NH⁷⁺ at a bond length of 0.15: a moment bootstrap for the energy, and which identities to add

An electron moves around two fixed nuclei on the z axis: A, of charge 7, at z = −0.075, and B, of charge 1, at z = 0.075. Its distances are a from A and b from B. E is the ground-state energy. In atomic units, without the constant Coulomb energy between A and B,
  H = −∇²/2 + V, with V = −7/a − 1/b.
A large variational calculation gives E ≈ −29.6834 (computed), and the continuum starts at 0. The task is to prove a lower bound without a basis set.

The configurations are |a − b| ≤ 0.15 ≤ a + b. Let c = (a² + b² − 0.0225)/(2ab), the cosine of the angle between the directions to A and B. The lowest state is unique and has no nodes, so it is a function of a and b. With Δ = ∇²,
  |∇a|² = 1, |∇b|² = 1, ∇a·∇b = c, Δa = 2/a, Δb = 2/b.

Let ψ be the lowest state, ⟨X⟩ the mean of X with weight |ψ|², and g = ∇ ln ψ. For any function f, ⟨f(H − E)⟩ = 0, which after integrating by parts reads
  ⟨f|g|²/2 + f(V − E) − Δf/4⟩ = 0.
For any vector field Y, integrating by parts gives
  ⟨Y·g + div Y/2⟩ = 0,
where div(h∇v) = ∇h·∇v + hΔv. Here Y and ∇f must stay bounded near the charges, have no jumps, and grow at most like a power, so that no boundary term is left. The bootstrap keeps a few of these identities, forgets that they come from a wave function, and allows any probability distribution of the configuration and of g that satisfies them. The bound is the lowest energy of any allowed distribution. An identity that this distribution already satisfies can't improve it alone. One that it violates may not either, if other distributions tie with it. To prove a bound, add the identities with multipliers, so that f and Y become sums. Completing the square in g gives
  ⟨f(V − E) − Δf/4 + div Y/2 − |Y|²/(2f)⟩ ≤ 0, provided that f ≥ 0.
So if the function in these brackets is nowhere negative with E₀ in place of E, then (E − E₀)⟨f⟩ ≥ 0, and E ≥ E₀. “Proved” means that this was verified rigorously for all configurations by Bernstein subdivision. Proved bounds are rounded down, and the gaps and their percentages come from the bounds and E as printed. Limits are for ε → 0⁺, and a vanishing probability can still add to a mean that is large there. The distributions are rounded, so they meet even the kept identities only to within about 3% of their terms.

Each round scans a list of 24 simple identities for single additions, taking each f with its matching Y. It also looks for groups, by adding all the identities up to some degree and, if they gain, dropping the least useful in turn. It sets aside additions that gain too little, are numerically doubtful, or would bring more than 6 new identities or 17 in all. Of the rest it keeps the one with the largest estimate of ln(old gap/new gap)/(n + 1), even if another has a better bound. Here n is the number of identities added, and the gap is to the computed E. Any other additions shown are picked afterwards, and only if their bounds are worse and don't nearly tie. The tests on the distributions also come afterwards, and play no part in the choice.

Start with (1), (2) and (3):
  (1) f = 1: ⟨|g|²⟩/2 − 7⟨1/a⟩ − ⟨1/b⟩ − E = 0.
  (2) Y = ∇a: ⟨∇a·g⟩ + ⟨1/a⟩ = 0.
  (3) Y = ∇b: ⟨∇b·g⟩ + ⟨1/b⟩ = 0.
With f = 1 and Y = 7∇a + ∇b, E ≥ −32 is proved, which leaves a gap of 2.3 to the computed E.
The allowed distribution with the lowest energy is about this one (computed), which no wave function has:
  probability 1 at a = 0.2, b = 0.35 (on the axis, on the side of A), with g = −7∇a − ∇b
  probability 5.1ε at a = 0.15 + ε, b = ε (at B), with g = −7∇a − ∇b
  probability 3ε at a = ε, b = 0.15 + ε (at A), with g = −7∇a − ∇b

Round 1. Some of the candidate identities, tested on this distribution with E = −32:
  (4) f = a²: ⟨a²|g|²⟩/2 − 3/2 − ⟨a²/b⟩ − 7⟨a⟩ − E⟨a²⟩ = 0.
    Here the left side is 1.28 − 1.50 − 0.23 − 1.40 + 1.28 ≈ −0.57.
  (5) Y = a²∇a: ⟨a²∇a·g⟩ + 2⟨a⟩ = 0.
    Here the left side is −0.320 + 0.400 ≈ 0.080.
  (6) Y = a²∇b: ⟨a²∇b·g⟩ + ⟨a²/b⟩ + ⟨ac⟩ = 0.
    Here the left side is −0.320 + 0.229 + 0.200 ≈ 0.109.
  (7) f = a: ⟨a|g|²⟩/2 − ⟨1/a⟩/2 − 7 − ⟨a/b⟩ − E⟨a⟩ = 0.
    Here the left side is 6.40 − 4.00 − 7.00 − 1.34 + 6.40 ≈ 0.46.
  (8) Y = a∇a: ⟨a∇a·g⟩ + 3/2 = 0.
    Here the left side is −1.60 + 1.50 ≈ −0.10.
  (9) Y = a∇b: ⟨a∇b·g⟩ + ⟨a/b⟩ + ⟨c⟩/2 = 0.
    Here the left side is −1.60 + 1.34 + 0.50 ≈ 0.24.
  (10) f = b: ⟨b|g|²⟩/2 − ⟨1/b⟩/2 − 1 − 7⟨b/a⟩ − E⟨b⟩ = 0.
    Here the left side is 11.2 − 4.0 − 1.0 − 15.4 + 11.2 ≈ 2.0.
  (11) Y = b∇a: ⟨b∇a·g⟩ + ⟨b/a⟩ + ⟨c⟩/2 = 0.
    Here the left side is −2.80 + 2.20 + 0.50 ≈ −0.10.
  (12) Y = b∇b: ⟨b∇b·g⟩ + 3/2 = 0.
    Here the left side is −2.80 + 1.50 ≈ −1.30.
  (13) f = b²: ⟨b²|g|²⟩/2 − 3/2 − 7⟨b²/a⟩ − ⟨b⟩ − E⟨b²⟩ = 0.
    Here the left side is 3.92 − 1.50 − 4.76 − 0.35 + 3.92 ≈ 1.23.
  (14) Y = b²∇a: ⟨b²∇a·g⟩ + ⟨b²/a⟩ + ⟨bc⟩ = 0.
    Here the left side is −0.980 + 0.680 + 0.350 ≈ 0.050.
  (15) Y = b²∇b: ⟨b²∇b·g⟩ + 2⟨b⟩ = 0.
    Here the left side is −0.980 + 0.700 ≈ −0.280.
Adding identities to those kept so far would give (computed):
  (4), (5) and (6): E ≥ −31.56
  (7), (8) and (9): E ≥ −31.48
  (8), (10), (11) and (12): E ≥ −30.12
  (13), (14) and (15): E ≥ −31.67
Keep (8), (10), (11) and (12). Leaving one of them out would give, for example (computed):
  (10), (11) and (12) alone: E ≥ −31.52
  (8), (10) and (11) alone: E ≥ −30.48
With f = 1 + 0.684b and Y = (6.37 − 1.7a + 9b)∇a + (1.48 − 2b)∇b, E ≥ −30.14 is proved, which leaves a gap of 0.46.
The allowed distribution with the lowest energy is about this one (computed), which no wave function has:
  probability 0.817 at a = 0.13, b = 0.204 (on the side of A), with g = −7.01∇a − 0.94∇b
  probability 0.15 at a = 0.226, b = 0.076 (on the axis, on the side of B), with g = −6.34∇a − 1.3∇b
  probability 0.03 at a = 1.85, b = 2 (on the axis, on the side of A), with g = −8.96∇a + 1.1∇b
  probability 0.003 at a = 0.005, b = 0.145 (between A and B, on the side of A), with g = −6.97∇a − 1.1∇b

Round 2. Some of the candidate identities, tested on this distribution with E = −30.14:
  (13) as above.
    Here the left side is 4.74 − 1.50 − 2.40 − 0.24 + 4.67 ≈ 5.27.
  (14) as above.
    Here the left side is −1.21 + 0.34 + 0.18 ≈ −0.69.
  (15) as above.
    Here the left side is −1.14 + 0.48 ≈ −0.66.
  (9) as above.
    Here the left side is −1.30 + 0.99 + 0.37 ≈ 0.06.
  (16) Y = ab∇a: ⟨ab∇a·g⟩ + 3⟨b⟩/2 + ⟨ac⟩/2 = 0.
    Here the left side is −1.06 + 0.36 + 0.08 ≈ −0.62.
  (4) as above.
    Here the left side is 3.80 − 1.50 − 0.22 − 1.37 + 3.74 ≈ 4.45.
  (7) as above.
    Here the left side is 5.84 − 3.78 − 7.00 − 0.99 + 5.90 ≈ −0.03.
Adding identities to those kept so far would give (computed):
  (13), (14) and (15): E ≥ −30.01
  (7) and (9): E ≥ −30.07
  (4), (9), (14), (15) and (16): E ≥ −29.78
Keep (4), (9), (14), (15) and (16). Leaving one of them out would give, for example (computed):
  (4), (9), (14) and (16) alone: E ≥ −29.86
  (4), (9), (14) and (15) alone: E ≥ −29.90
With f = 1 − 0.013b + 0.5a² and Y = (6.5993 − 1.2a + 4b + 7.7ab − 9b²)∇a + (0.832 + 1.7a − 3.03b + 3.7b²)∇b, E ≥ −29.782 is proved, which leaves a gap of 0.099.
The allowed distribution with the lowest energy is left out, because once rounded it would make an addition that gains look useless.

Round 3. Some of the candidate identities:
  (17) f = ab: ⟨ab|g|²⟩/2 − ⟨a/b⟩/2 − ⟨b/a⟩/2 − ⟨a⟩ − 7⟨b⟩ − ⟨c⟩/2 − E⟨ab⟩ = 0.
Adding identities to those kept so far would give (computed):
  (7): E ≥ −29.771
  (5) and (17): E ≥ −29.755
  (6): E ≥ −29.774
Keep (5) and (17). Leaving one of them out would give, for example (computed):
  (17) alone: E ≥ −29.775
  (5) alone: E ≥ −29.770
With f = 1 − 0.074b − 1.8a² + 2ab and Y = (6.7541 − 3.09a + 3b − 16a² + 18.6ab − 5b²)∇a + (0.6489 + 3a − 2.22b + 2.5b²)∇b, E ≥ −29.758 is proved, which leaves a gap of 0.075.
One more round was tried, but did not end in a better proved bound.

With 14 identities, the gap is 3.2% of the first one, and 0.25% of the binding energy.